Bosons at fillings 2/3, 2 and 4 of the lowest Landau level, with V₀ = 1, V₂ = 2, V₄ = 0.5 and V₆ = 0.2

Spinless bosons on the infinite plane are confined to the lowest Landau level, with ν particles per flux quantum. A pair with relative angular momentum m costs Vₘ, with V₀ = 1, V₂ = 2, V₄ = 0.5 and V₆ = 0.2, and all others zero. We bound e, the least energy per particle, in this projected model.

Bounds are rounded outwards: lower ones down, and upper ones (the trial states' energies) up. Gaps and percentages come from the printed numbers.

The guiding centres Rⱼ have a structure factor s = ⟨|Σⱼ exp(ik·Rⱼ)|²⟩/N ≥ 0, averaged over angles and without the mean density's peak. Write x = k² and [f] = ∫s f exp(−x/2) dx. A particle has on average aₘ = 2ν − 2(−1)ᵐ + [Lₘ] ≥ 0 partners of relative angular momentum m, with Laguerre's Lₘ(x). The statistics make aₘ = 0 for odd m. With U = L₀ + 2L₂ + 0.5L₄ + 0.2L₆ = 37/10 − (36/5)x + 4x² − x³ + (7/48)x⁴ − (1/100)x⁵ + (1/3600)x⁶, e = ½ΣVₘaₘ = 3.7ν − 3.7 + [U]/2. Since s ≥ 0, any W ≤ U has [W] ≤ [U]. A certificate is a W whose moment the constraints bound from below. Interval arithmetic proves each inequality for all x > 0.

ν = 2/3.
W = −0.58L₁ + 1.49L₂ − 0.34L₃ + 0.21L₄ − 0.17L₅ + 0.09L₆ = 0.7 − 1.91x + 1.38x²/2 − 0.6x³/6 + 0.71x⁴/24 − 0.37x⁵/120 + 0.09x⁶/720 ≤ U

x | 0.5 | 1 | 1.5 | 2 | 4 | 6 | 10 | 15
U | 0.9838 | −0.3639 | −0.8095 | −0.6689 | 3.131 | 12.70 | 67.81 | 374
W | −0.0932 | −0.5934 | −0.8222 | −0.7773 | 2.628 | 12.68 | 63.10 | 370

So [W] = 5.76 − 1.4ν + 1.49a₂ + 0.21a₄ + 0.09a₆, and e ≥ −37/30 + 181/75 = 1.18.

ν = 2.
W = −0.54L₁ + 1.42L₂ − 0.31L₃ + 0.16L₄ − 0.24L₅ = 0.49 − 0.81x − 0.95x²/2 + 2.07x³/6 − 1.04x⁴/24 + 0.24x⁵/120 ≤ U

x | 0.5 | 1.3 | 2 | 4 | 5.4 | 7 | 10 | 14.8
U | 0.984 | −0.716 | −0.669 | 3.131 | 8.970 | 21.06 | 67.81 | 347
W | 0.007 | −0.724 | −0.899 | 2.685 | 8.927 | 19.45 | 56.56 | 344

So [W] = 5.34 − 0.98ν + 1.42a₂ + 0.16a₄, and e ≥ 3.7 + 1.69 = 5.39.

ν = 4.
W = −0.51L₁ + 1.38L₂ − 0.27L₃ + 0.15L₄ − 0.29L₅ = 0.46 − 0.59x − 1.43x²/2 + 2.57x³/6 − 1.3x⁴/24 + 0.29x⁵/120 ≤ U

x | 0.5 | 1.3 | 2 | 5.2 | 7 | 10 | 15.8
U | 0.984 | −0.716 | −0.669 | 7.911 | 21.06 | 67.81 | 508
W | 0.036 | −0.720 | −0.943 | 7.869 | 18.78 | 51.39 | 506

So [W] = 5.2 − 0.92ν + 1.38a₂ + 0.15a₄, and e ≥ 11.1 + 0.76 = 11.86.

From above, a condensate with one vortex in each cell of area 2π has e = νΣU(G²) exp(−G²/2), over all reciprocal vectors. The triangular lattice's first shells, of six each, have G² = 4π/√3 times 1, 3 and 4, where U = 23.67, 4845 and 42260. The table sums all shells, unrounded, and its rectangular lattice is the best of 93 shapes tried. Laughlin's 1/p state has aₘ = 0 for m < p, so its energy is at most the largest that the constraints then allow.

State | ν = 2/3 | ν = 2 | ν = 4
triangular vortex lattice | 5.44 | 16.3 | 32.6
square vortex lattice | 5.15 | 15.5 | 30.9
rectangular vortex lattice, sides 1 : √10 | 3.63 | 10.9 | 21.8
domains of Laughlin's 1/2 and a vortex lattice | 4.48 (lattice at ν = 3/4) | 12.0 (lattice at ν = 9/4) | –

Optimized lower bounds follow, first from the pair constraints up to a given m, and last with one group of them left out.

Constraints | ν = 2/3 | ν = 2 | ν = 4 | Time
m ≤ 6 | 1.21 | 5.4 | 11.9 | 0.02 s
m ≤ 7 | 1.21 | 5.4 | 11.9 | 0.02 s
m ≤ 11 | 1.39 | 5.8 | 12.5 | 0.04 s
m ≤ 15 | 1.40 | 5.8 | 12.5 | 0.05 s
m ≤ 19 | 1.40 | 5.8 | 12.5 | 0.06 s
m ≤ 19 without the statistics' zeros | 0 | 2.7 | 8.2 | –
m ≤ 19 without aₘ ≥ 0 | −1.98 | 2.3 | 8.8 | –

With gaps relative to the best trial energy:
At ν = 2/3, 1.40 ≤ e ≤ 3.63 (61%).
At ν = 2, 5.8 ≤ e ≤ 10.9 (47%).
At ν = 4, 12.5 ≤ e ≤ 21.8 (43%).

The first amplitudes at the relaxations' optima are uncertified, and 0 means under 0.0005.

m | 0 | 2 | 4 | 6
ν = 2/3: aₘ with pair constraints | 2.82 | 0 | 0 | 0
in the best trial state | 2.37 | 1.27 | 2.38 | 5.75
ν = 2: aₘ with pair constraints | 10.86 | 0 | 0 | 4.47
in the best trial state | 7.11 | 3.80 | 7.13 | 17.25
ν = 4: aₘ with pair constraints | 22.64 | 0 | 0 | 12.75
in the best trial state | 14.23 | 7.60 | 14.25 | 34.51